Temple and Schur bounds for Fe₅ as a cubane with a dangling site

All 5 sites are Fe³⁺ (s = 5/2). H = Σ J Sᵢ·Sⱼ over 7 bonds (model values, cm⁻¹):
J = 50 on 1–4, 2–4, 4–5
J = 40 on 1–3, 2–3
J = 30 on 1–2, 3–4
Bound E(S), the lowest energy of total spin S, and find the ground state's spin.

Bounds are rounded outwards (lower ones down, upper ones up), and the squared elements w and the terms of Schur's sum are rounded up. Errors and differences come from the printed numbers.

With S(…) summing spins, H is H₀ = 30 S₁·S₂ + 40 S(1,2)·S₃ + 50 S(1,2,3,5)·S₄ plus V = −20 S₃·S₄. If S(1,2), S(1,2,3) and S(1,2,3,5) have spins a, b and c, H₀ has Kambe's levels ε = −5 a(a+1) + 20 b(b+1) − 25 c(c+1) + 25 S(S+1) − 656.25. Also −20 S₃·S₄ ≥ −20×(5/2)×(5/2) = −125.

By Weyl, a sector's nth level is at least its nth ε − 125; ρ is this bound for n = 2. Its first Kambe state has ⟨H⟩ = η ≥ E, where each bond of V adds J × projection factors × the dot product of the groups it joins. V's squared elements w to other states follow from 6j symbols, and only nonzero ones are listed. Temple gives E ≥ η − Σw/(ρ − η) if η < ρ. The Schur complement gives E ≥ L if L < ρ and Σ w/(ε − 125 − L) ≤ η − L.

S = 5/2, 111 multiplets: (a, b, c) = (5, 5/2, 5) at ε = −1162.5, (4, 5/2, 5) at −1112.5, (3, 5/2, 5) at −1072.5, (2, 5/2, 5) at −1042.5, …
  η = −1162.5 − 20×(−5/14)×(−15) = −17775/14, between −1269.64286 and −1269.64285, and ρ = −1237.5.
  To (5, 7/2, 5) at −1022.5: w = 20²×675/196 < 1377.56
  To (5, 5/2, 4) at −912.5: w = 20²×6875/7056 < 389.74
  To (5, 7/2, 4) at −772.5: w = 20²×25/588 < 17.0069
  Temple: E ≥ −1269.64286 − 1784.3069/32.14285 ≥ −1325.16, worse than Weyl's −1287.5.
  Schur: L = −1281.56 works, as 1377.56/134.06 + 389.74/244.06 + 17.0069/384.06 ≤ 10.2757 + 1.59691 + 0.04429 = 11.9169 ≤ 11.91714.

S = 7/2, 120 multiplets: (a, b, c) = (5, 7/2, 6) at ε = −1147.5, (4, 7/2, 6) at −1097.5, (3, 7/2, 6) at −1057.5, (2, 7/2, 6) at −1027.5, …
  η = −1147.5 − 20×(−11/108)×(−35/2) = −31945/27, between −1183.149 and −1183.148, and ρ = −1222.5.
  To (5, 5/2, 5) at −987.5: w = 20²×975/176 < 2216
  To (5, 9/2, 6) at −967.5: w = 20²×15925/5832 < 1093
  To (5, 7/2, 5) at −847.5: w = 20²×3575/46656 < 30.65
  To (5, 9/2, 5) at −667.5: w = 20²×3185/128304 < 9.93
  Temple fails, as η ≥ ρ.
  Schur: L = −1222.51 works, as 2216/110.01 + 1093/130.01 + 30.65/250.01 + 9.93/430.01 ≤ 20.144 + 8.408 + 0.123 + 0.024 = 28.699 ≤ 39.361. Only L < ρ stops L from rising, although V doesn't couple the first state to the second.

S = 3/2, 84 multiplets: (a, b, c) = (4, 3/2, 4) at ε = −1087.5, (3, 3/2, 4) at −1047.5, (5, 5/2, 4) at −1037.5, (2, 3/2, 4) at −1017.5, …
  η = −1087.5 − 20×(−3/8)×(−25/2) = −1181.25, and ρ = −1172.5.
  To (4, 5/2, 4) at −987.5: w = 20²×625/96 < 2604.17
  To (4, 3/2, 3) at −887.5: w = 20²×2025/1792 < 452.009
  To (4, 5/2, 3) at −787.5: w = 20²×25/224 < 44.6429
  Temple: E ≥ −1181.25 − 3100.8219/8.75 ≥ −1535.63, worse than Weyl's −1212.5.
  Schur: L = −1210.31 works, as 2604.17/97.81 + 452.009/197.81 + 44.6429/297.81 ≤ 26.62479 + 2.28507 + 0.14991 = 29.05977 ≤ 29.06.

S = 9/2, 115 multiplets: (a, b, c) = (5, 9/2, 7) at ε = −1092.5, (4, 9/2, 7) at −1042.5, (3, 9/2, 7) at −1002.5, (2, 9/2, 7) at −972.5, …
  η = −1092.5 − 20×(1/22)×(−20) = −23635/22, between −1074.319 and −1074.318, and ρ = −1167.5.
  To (5, 7/2, 6) at −922.5: w = 20²×15/2 = 3000
  To (5, 11/2, 7) at −872.5: w = 20²×1500/847 < 708.4
  To (5, 9/2, 6) at −742.5: w = 20²×375/25168 < 5.96
  To (5, 11/2, 6) at −522.5: w = 20²×135/11011 < 4.905
  Temple fails, as η ≥ ρ.
  Schur: L = −1167.51 works, as 3000/120.01 + 708.4/170.01 + 5.96/300.01 + 4.905/520.01 ≤ 24.998 + 4.167 + 0.02 + 0.01 = 29.195 ≤ 93.191. Only L < ρ stops L from rising, although V doesn't couple the first state to the second.

Diagonalization certifies −1276.643 ≤ E(5/2) ≤ −1276.642. Errors from that upper end, relative to η − E ≈ −1269.64285 + 1276.642 = 6.99915, with Schur and Ritz keeping the lowest Kambe states exactly:
  Weyl: ≥ −1287.5 (155%)
  Temple: ≥ −1325.16 (693%)
  1 to 3 states: ≥ −1281.56 (70%), ≤ −1269.64285 (100%)
  6 to 9 states: ≥ −1276.81 (2.4%), ≤ −1275.87 (11%)
  16 states: ≥ −1276.75 (1.5%), ≤ −1276.43 (3.0%)
Second-order perturbation theory, −1269.64285 − 1377.56/140 − 389.74/250 − 17.0069/390 ≈ −1281.09, is too low by 64% of η − E.

For other spins Weyl gives E(11/2) ≥ −1122.5 from (5, 11/2, 8), E(1/2) ≥ −1107.5 from (3, 1/2, 3), E(13/2) ≥ −987.5 from (5, 13/2, 9), and no less for the rest. So S = 5/2 is lowest, by between −1222.51 + 1276.642 = 54.132 and −1183.148 + 1276.643 = 93.495 cm⁻¹.